Is there a gap in a qubit chain with the move 0111 ↔ 1110?

Each site of an infinite chain has the states |0⟩, |1⟩, and H = Σhᵢ, where hᵢ acts on 4 consecutive sites as P₁ + P₂, with orthogonal projectors on
P₁: 2|0111⟩ − 3|1110⟩
P₂: |0001⟩
Bound Δ, the infimum of the positive spectrum over all finite defects and domain walls between zero-energy states.

All bounds are rounded outwards (lower ones down, upper ones up). The percentage width comes from the printed bounds, as does the percentage after “at least”, which is rounded down.

The moves conserve the count N(1). Up to period 3, the repeating patterns on which no term acts are 0, 1, 01, 001 and 011.

Upper bounds. H maps a finite defect in such patterns only to other shapes and positions of it, and any positive level among these is at least Δ (z is the Bloch phase per step, tried at ±1). A search of hundreds of defects for low levels gave these examples:
- …000 111 000… only hops, in steps of 1. On it 13H = 26 − 6z − 6z⁻¹. At z = 1 this is 14/13.
- …000 1 000… cannot move. On it H = 1.
- …111 0 111… only hops, in steps of 3. On it 13H = 13 − 6z − 6z⁻¹. At z = 1 this is 1/13.

On 5 sites, h₁+h₂ splits the strings on which it acts into connected classes:
00001 (and 3 more with this spectrum): 1
00111 01110 11100: [[4,−6,0], [−6,13,−6], [0,−6,9]]/13, eigenvalues 0, 7/13, 19/13
01111 11101 (and 1 more with this spectrum): [[4,−6], [−6,9]]/13, eigenvalues 0, 1

On 7 sites, h₁+h₂+h₃+h₄ has these classes:
0000001 (and 26 more with this spectrum): 1
0000111 0001110 0011100 0111000 1110000: [[17,−6,0,0,0], [−6,26,−6,0,0], [0,−6,13,−6,0], [0,0,−6,13,−6], [0,0,0,−6,9]]/13, eigenvalues 0.220, 0.729, 1.13, 1.55, …
0001111 0011101 0111001 1110001: [[17,−6,0,0], [−6,13,−6,0], [0,−6,13,−6], [0,0,−6,22]]/13, characteristic polynomial (x − 1)(x − 2)(169x² − 338x + 97), eigenvalues (13 − 6√2)/13, 1, (13 + 6√2)/13, 2
0010111 0011110 0111010 1110010 (and 1 more with this spectrum): [[4,−6,0,0], [−6,13,−6,0], [0,−6,13,−6], [0,0,−6,9]]/13, characteristic polynomial x(x − 1)(169x² − 338x + 97), eigenvalues 0, (13 − 6√2)/13, 1, (13 + 6√2)/13
0011111 0111011 1110011 (and 6 more with this spectrum): [[4,−6,0], [−6,13,−6], [0,−6,9]]/13, eigenvalues 0, 7/13, 19/13
1000111 1001110 1011100 1111000: [[17,−6,0,0], [−6,13,−6,0], [0,−6,13,−6], [0,0,−6,9]]/13, characteristic polynomial 2197x⁴ − 8788x³ + 11570x² − 5564x + 729, eigenvalues 0.207, 0.677, 1.32, 1.79
1011111 1111011 (and 1 more with this spectrum): [[4,−6], [−6,9]]/13, eigenvalues 0, 1

Lower bounds. Let εₘ be the least nonzero level of m consecutive terms with open ends. Terms more than 3 apart commute, so their products are ≥ 0, and ‖h‖ ≤ 1. Squaring the block and adding its translates, as Knabe did, then gives Δ ≥ (mεₘ − 3²)/(m − 3), which no length below makes positive. More flexibly, a semidefinite program makes Σᵢⱼhᵢhⱼ/(m − |i − j|) − γΣhᵢ/m + Y⊗1 − 1⊗Y ≥ 0 on the block, where Y acts on the excited states of m − 1 terms, within each class of strings that they connect. Over all translates Y cancels and only distant products are missing, so H² ≥ γH and Δ ≥ γ.
m | largest matrix | εₘ ≥ | in the class of | unknowns in Y | γ | seconds
4 | 5 | 0.2065 | 1000111 | 33 | fails (≈ −0.015) | 0.05
5 | 6 | 0.1683 | 01000111 | 97 | fails (≈ −0.011) | 0.08
6 | 10 | 0.1454 | 001000111 | 267 | 0.0491 | 1
7 | 15 | 0.1454 | 0011000111 | 711 | 0.0698 | 3
8 | 21 | 0.1304 | 00101000111 | 1836 | 0.0723 | 8
9 | 28 | 0.1199 | 001001000111 | 4680 | 0.0757 | 43

What mattered at m = 8. Each version of that inequality is limited by a worst block state (uncertified), whose products at distance 0, 1, … add up to about the best γ, in units of its energy. With Y = 0 it has 11, 13, 21, 25, 8, 11, 10, 1% of its energy on successive terms (averaged over degenerate states), whereas Y forces equal shares.
version | % of its energy in the leading parts of h | products by distance | γ
Y = 0 | P₁: 70, P₂: 30 | 1.000, −0.104, −0.464, −0.574, 0.006, 0.013, ≈0, ≈0 | none
no products beyond distance 3 | P₁: 84, P₂: 16 | 1.0000, −0.1188, −0.2287, −0.6060 | 0.0464
full | P₁: 93, P₂: 7 | 1.0000, −0.0700, −0.0962, −0.7664, 0.0002, 0.0042, 0.0006, ≈0 | 0.0723

So 0.0757 ≤ Δ ≤ 1/13, a width of 1.6% of the upper bound. The level ε₉ exceeds Δ by at least 55%.